Landau levels with both Rashba and Dresselhaus coupling

An electron in the continuum plane has H = ½π² + 0.6(σ_xπ_y − σ_yπ_x) + 0.8(σ_xπ_x − σ_yπ_y) − 0.05σ_z, with π = p + 0.25(−y, x) for a field B = 0.5, Pauli matrices σ and ħ = m = e = 1. With n the Landau index, the parity (−1)ⁿσ_z is conserved. Enclose E, the lowest Landau level of parity +1.

Bounds, including intermediate ones, are rounded outwards (lower ones down, upper ones up). Relative gaps and percentages come from the printed numbers.

The state (n, σ_z) has energy ½(n + ½) − 0.05σ_z. The Rashba term joins (n, ↑) to (n + 1, ↓), with the squared element 2·0.5·0.6²(n + 1) = 0.36(n + 1). The Dresselhaus term joins (n, ↓) to (n + 1, ↑), with 0.64(n + 1). The sector is a chain with energies aᵢ and bonds bᵢ from i to i + 1:
i | n, spin | aᵢ | bᵢ²
0 | 0, ↑ | 0.2 | 0.36
1 | 1, ↓ | 0.8 | 1.28
2 | 2, ↑ | 1.2 | 1.08
3 | 3, ↓ | 1.8 | 2.56
4 | 4, ↑ | 2.2 | 1.8
5 | 5, ↓ | 2.8 | 3.84
6 | 6, ↑ | 3.2 | 2.52
7 | 7, ↓ | 3.8 | 5.12
8 | 8, ↑ | 4.2 | 3.24
9 | 9, ↓ | 4.8 | 6.4
10 | 10, ↑ | 5.2 | 3.96
11 | 11, ↓ | 5.8 | 7.68
12 | 12, ↑ | 6.2 | 4.68
13 | 13, ↓ | 6.8 | 8.96

Completing the square on the lowering operator leaves 0.25 − 0.05 − 0.72 = −0.52 for ↑ and 0.25 + 0.05 − 1.28 = −0.98 for ↓, so H ≥ −0.98.

Cutting the chain gives upper bounds. For lower bounds, Cauchy–Schwarz trades each bond b of the tail for shifts −w and −b²/w of its two sites. If the tail then stays above ε, there are at most as many levels below ε as negative pivots dᵢ = aᵢ − ε − bᵢ²/dᵢ₊₁.

Keep 6 sites, with w alternating between 1.3 and 0.78 from b₅ on. Site 6 becomes 3.2 − 0.78 − 3.84/1.3 ≥ −0.534, and site 7 becomes 3.8 − 1.3 − 2.52/0.78 ≥ −0.731. Every two sites these rise by 0.015 and 0.077. At ε = −0.732:
  d₅ = 3.532 − 1.3 ≈ 2.232
  d₄ = 2.932 − 1.8/2.232 ≈ 2.125548
  d₃ = 2.532 − 2.56/2.125548 ≈ 1.327605
  d₂ = 1.932 − 1.08/1.327605 ≈ 1.118505
  d₁ = 1.532 − 1.28/1.118505 ≈ 0.387615
  d₀ = 0.932 − 0.36/0.387615 ≈ 0.0032
With no negative pivots, E ≥ −0.732. The plain cut at ε = −0.706 has
  d₅ = 3.506
  d₄ = 2.906 − 1.8/3.506 ≈ 2.3925944
  d₃ = 2.506 − 2.56/2.3925944 ≈ 1.4360318
  d₂ = 1.906 − 1.08/1.4360318 ≈ 1.1539275
  d₁ = 1.506 − 1.28/1.1539275 ≈ 0.39674
  d₀ = 0.906 − 0.36/0.39674 ≈ −0.0014
With one negative pivot, E ≤ −0.706.

Keep 12 sites, with w alternating between 1.3 and 0.78 from b₁₁ on. Site 12 becomes 6.2 − 0.78 − 7.68/1.3 ≥ −0.4876924, and site 13 becomes 6.8 − 1.3 − 4.68/0.78 ≥ −0.5000000. Every two sites these rise by 0.015 and 0.077. At ε = −0.7286366:
  d₁₁ = 6.5286366 − 1.3 ≈ 5.2286366
  d₁₀ = 5.9286366 − 3.96/5.2286366 ≈ 5.17126899
  d₉ = 5.5286366 − 6.4/5.17126899 ≈ 4.291029349
  d₈ = 4.9286366 − 3.24/4.291029349 ≈ 4.1735730158
  d₇ = 4.5286366 − 5.12/4.1735730158 ≈ 3.3018699948
  d₆ = 3.9286366 − 2.52/3.3018699948 ≈ 3.1654327174
  d₅ = 3.5286366 − 3.84/3.1654327174 ≈ 2.3155323129
  d₄ = 2.9286366 − 1.8/2.3155323129 ≈ 2.1512775496
  d₃ = 2.5286366 − 2.56/2.1512775496 ≈ 1.3386460288
  d₂ = 1.9286366 − 1.08/1.3386460288 ≈ 1.1218512536
  d₁ = 1.5286366 − 1.28/1.1218512536 ≈ 0.387665374
  d₀ = 0.9286366 − 0.36/0.387665374 ≈ 0.00000066
With no negative pivots, E ≥ −0.7286366. The plain cut at ε = −0.7286314 has
  d₁₁ = 6.5286314
  d₁₀ = 5.9286314 − 3.96/6.5286314 ≈ 5.3220724
  d₉ = 5.5286314 − 6.4/5.3220724 ≈ 4.3260923
  d₈ = 4.9286314 − 3.24/4.3260923 ≈ 4.1796876
  d₇ = 4.5286314 − 5.12/4.1796876 ≈ 3.30365947
  d₆ = 3.9286314 − 2.52/3.30365947 ≈ 3.16584092
  d₅ = 3.5286314 − 3.84/3.16584092 ≈ 2.31568353
  d₄ = 2.9286314 − 1.8/2.31568353 ≈ 2.151323112
  d₃ = 2.5286314 − 2.56/2.151323112 ≈ 1.338666031
  d₂ = 1.9286314 − 1.08/1.338666031 ≈ 1.121858109
  d₁ = 1.5286314 − 1.28/1.121858109 ≈ 0.387667146
  d₀ = 0.9286314 − 0.36/0.387667146 ≈ −0.00000030
With one negative pivot, E ≤ −0.7286314.

In exact arithmetic, with gaps relative to the cyclotron energy 0.5:
sites | first w | lower | upper | relative gap | seconds
1 | 1.1 | −1.0 | 0.3 | 2.6 | 0.02
2 | 1.3 | −0.85 | −0.17 | 1.4 | 0.03
3 | 0.86 | −0.76 | −0.48 | 0.56 | 0.04
4 | 1.3 | −0.76 | −0.59 | 0.34 | 0.04
5 | 0.83 | −0.735 | −0.678 | 0.11 | 0.03
6 | 1.3 | −0.732 | −0.706 | 0.052 | 0.03
8 | 1.3 | −0.7289 | −0.7263 | 0.0052 | 0.03
10 | 1.3 | −0.72865 | −0.72850 | 3.0e-4 | 0.04
12 | 1.3 | −0.7286366 | −0.7286314 | 1.0e-5 | 0.04
15 | 0.75 | −0.728636233 | −0.728636218 | 3.0e-8 | 0.04

The eigenstate's weights on sites 0 to 11 are about 0.1173, 0.2811, 0.2859, 0.1723, 0.0953, 0.0320, 0.0122, 0.0028, 8.3e-4, 1.5e-4, 3.5e-5 and 4.9e-6 (uncertified). They give ⟨σ_z⟩ ≈ 0.023. Second-order perturbation theory from site 0 gives 0.2 − 0.36/0.6 ≈ −0.400, which is above the best upper bound by 66% of 0.5.

The first three levels of each parity:
parity | level | lower | upper
+1 | 1 | −0.72864 | −0.72863
+1 | 2 | −0.21919 | −0.21918
+1 | 3 | 0.26156 | 0.26157
−1 | 1 | −0.73754 | −0.73753
−1 | 2 | −0.25911 | −0.25910
−1 | 3 | 0.24396 | 0.24397
The ground level has parity −1, and the first gap lies between 0.00889 and 0.00891, against 0.1 without spin–orbit coupling.